Temple's inequality by Wick ordering in two dimensions

(a) A particle in two dimensions has H = −∇² + V with V = 2x⁴ + y⁴/10 − xy²/10 + 4x² (ħ²/2m = 1). E₀ is its lowest energy. Enclose E₀ from the mean and variance of H in a Gaussian.
(b) As in (a), with V = 2x⁴ + y⁴/5 − xy²/10 + 4x².
(c) As in (a), with V = 2x⁴ + y⁴ − xy²/10 + 4x².

Bounds are rounded outwards (lower ones down, upper ones up), and energy variances are rounded up. Gaps and percentages come from the rounded numbers as printed.

(a) The ground state is unchanged by every reversal of coordinates that keeps V; let E₁ be the next such level. With V₀ = 49x²/9 + 4y²/9,
  V − V₀ = 2(x² − 4/9)² + (1/10)(y² − x/2 − 20/9)² + (37/120)(x − 40/111)² − 928/999
V₀'s first such excited state is the one that grows as y² times its Gaussian, at 7/3 + 2/3 + 4/3 + 4/3 = 17/3, so E₁ ≥ 17/3 − 928/999 > 47/10 = ρ. If E₁ ≥ ρ, then (H − E₀)(H − ρ) ≥ 0, so a state of mean energy η < ρ and variance σ² gives Temple's bounds η − σ²/(ρ − η) ≤ E₀ ≤ η.

If a Gaussian φ² gives x the variance α, the Wick powers :x²: = x² − α, :x³: = x³ − 3αx and :x⁴: = x⁴ − 6αx² + 3α² are orthogonal, with ⟨(:xⁿ:)²⟩ = n!αⁿ. Mixed powers are their products. In them, the constant term of Hφ/φ is η and the rest gives σ².

Take φ = e^(−3x²/2 − y²/2), with variances (1/6, 1/2). Then
  Hφ/φ = 2x⁴ + y⁴/10 − xy²/10 − 5x² − y² + 4
    = 2:x⁴: + (1/10):y⁴: − (1/10):xy²: − 3:x²: − (7/10):y²: − (1/20):x: + 349/120
  σ² = 2²(1/54) + (1/10)²(3/2) + (1/10)²(1/12) + 3²(1/18) + (7/10)²(1/2) + (1/20)²(1/6) ≤ 0.836
with 60% of that from :x²:. So η = 349/120 and E₀ ≥ 349/120 − 0.836/(47/10 − 349/120) > 2.441.

Take φ = e^(−5x²/4 − 3y²/8), with variances (1/5, 2/3). Then
  Hφ/φ = 2x⁴ + y⁴/10 − xy²/10 − 9x²/4 − 9y²/16 + 13/4
    = 2:x⁴: + (1/10):y⁴: − (1/10):xy²: + (3/20):x²: − (13/80):y²: − (1/15):x: + 1679/600
  σ² = 2²(24/625) + (1/10)²(128/27) + (1/10)²(8/45) + (3/20)²(2/25) + (13/80)²(8/9) + (1/15)²(1/5) ≤ 0.229
with 67% of that from :x⁴:. So η = 1679/600 and E₀ ≥ 1679/600 − 0.229/(47/10 − 1679/600) > 2.677.

So 2.677 ≤ E₀ ≤ 2.799, a gap of 4.4% of the zero-point energy. Numerically (uncertified) E₀ ≈ 2.7755. On the same scale the lower bounds 2.441 and 2.677 miss it by 12% and 3.5%, and the upper bounds 2.909 and 2.799 by 4.8% and 0.85%.

(b) With V₀ = 4x² + y²,
  V − V₀ = 2(x² − 1/4)² + (1/5)(y² − x/4 − 5/2)² + (79/80)(x − 10/79)² − 879/632
V₀'s first such excited state is the one that grows as x times its Gaussian, at 2 + 1 + 4 = 7, so E₁ ≥ 7 − 879/632 > 28/5 = ρ.

Take φ = e^(−3x²/2 − y²/2), with variances (1/6, 1/2). Then
  Hφ/φ = 2x⁴ + y⁴/5 − xy²/10 − 5x² − y² + 4
    = 2:x⁴: + (1/5):y⁴: − (1/10):xy²: − 3:x²: − (2/5):y²: − (1/20):x: + 179/60
  σ² = 2²(1/54) + (1/5)²(3/2) + (1/10)²(1/12) + 3²(1/18) + (2/5)²(1/2) + (1/20)²(1/6) ≤ 0.716
with 70% of that from :x²:. So η = 179/60 and E₀ ≥ 179/60 − 0.716/(28/5 − 179/60) > 2.709.

Take φ = e^(−5x²/4 − y²/2), with variances (1/5, 1/2). Then
  Hφ/φ = 2x⁴ + y⁴/5 − xy²/10 − 9x²/4 − y² + 7/2
    = 2:x⁴: + (1/5):y⁴: − (1/10):xy²: + (3/20):x²: − (2/5):y²: − (1/20):x: + 147/50
  σ² = 2²(24/625) + (1/5)²(3/2) + (1/10)²(1/10) + (3/20)²(2/25) + (2/5)²(1/2) + (1/20)²(1/5) ≤ 0.297
with 52% of that from :x⁴:. So η = 147/50 and E₀ ≥ 147/50 − 0.297/(28/5 − 147/50) = 37617/13300 > 2.828.

So 2.828 ≤ E₀ ≤ 2.940, a gap of 3.9% of the zero-point energy. Numerically (uncertified) E₀ ≈ 2.9036. On the same scale the lower bounds 2.709 and 2.828 miss it by 6.7% and 2.6%, and the upper bounds 2.984 and 2.940 by 2.8% and 1.3%.

(c) With V₀ = 25x²/4 + 9y²/4,
  V − V₀ = 2(x² − 5/8)² + (y² − x/20 − 9/8)² + (99/400)(x − 5/22)² − 725/352
V₀'s first such excited state is the one that grows as x times its Gaussian, at 5/2 + 3/2 + 5 = 9, so E₁ ≥ 9 − 725/352 > 69/10 = ρ.

Take φ = e^(−3x²/2 − y²), with variances (1/6, 1/4). Then
  Hφ/φ = 2x⁴ + y⁴ − xy²/10 − 5x² − 4y² + 5
    = 2:x⁴: + :y⁴: − (1/10):xy²: − 3:x²: − (5/2):y²: − (1/40):x: + 169/48
  σ² = 2²(1/54) + (3/32) + (1/10)²(1/48) + 3²(1/18) + (5/2)²(1/8) + (1/40)²(1/6) ≤ 1.45
with 54% of that from :y²:. So η = 169/48 and E₀ ≥ 169/48 − 1.45/(69/10 − 169/48) > 3.091.

Take φ = e^(−5x²/4 − 3y²/4), with variances (1/5, 1/3). Then
  Hφ/φ = 2x⁴ + y⁴ − xy²/10 − 9x²/4 − 9y²/4 + 4
    = 2:x⁴: + :y⁴: − (1/10):xy²: + (3/20):x²: − (1/4):y²: − (1/30):x: + 253/75
  σ² = 2²(24/625) + (8/27) + (1/10)²(2/45) + (3/20)²(2/25) + (1/4)²(2/9) + (1/30)²(1/5) ≤ 0.467
with 63% of that from :y⁴:. So η = 253/75 and E₀ ≥ 253/75 − 0.467/(69/10 − 253/75) > 3.240.

So 3.240 ≤ E₀ ≤ 3.374, a gap of 4.0% of the zero-point energy. Numerically (uncertified) E₀ ≈ 3.3441. On the same scale the lower bounds 3.091 and 3.240 miss it by 7.6% and 3.1%, and the upper bounds 3.521 and 3.374 by 5.3% and 0.89%.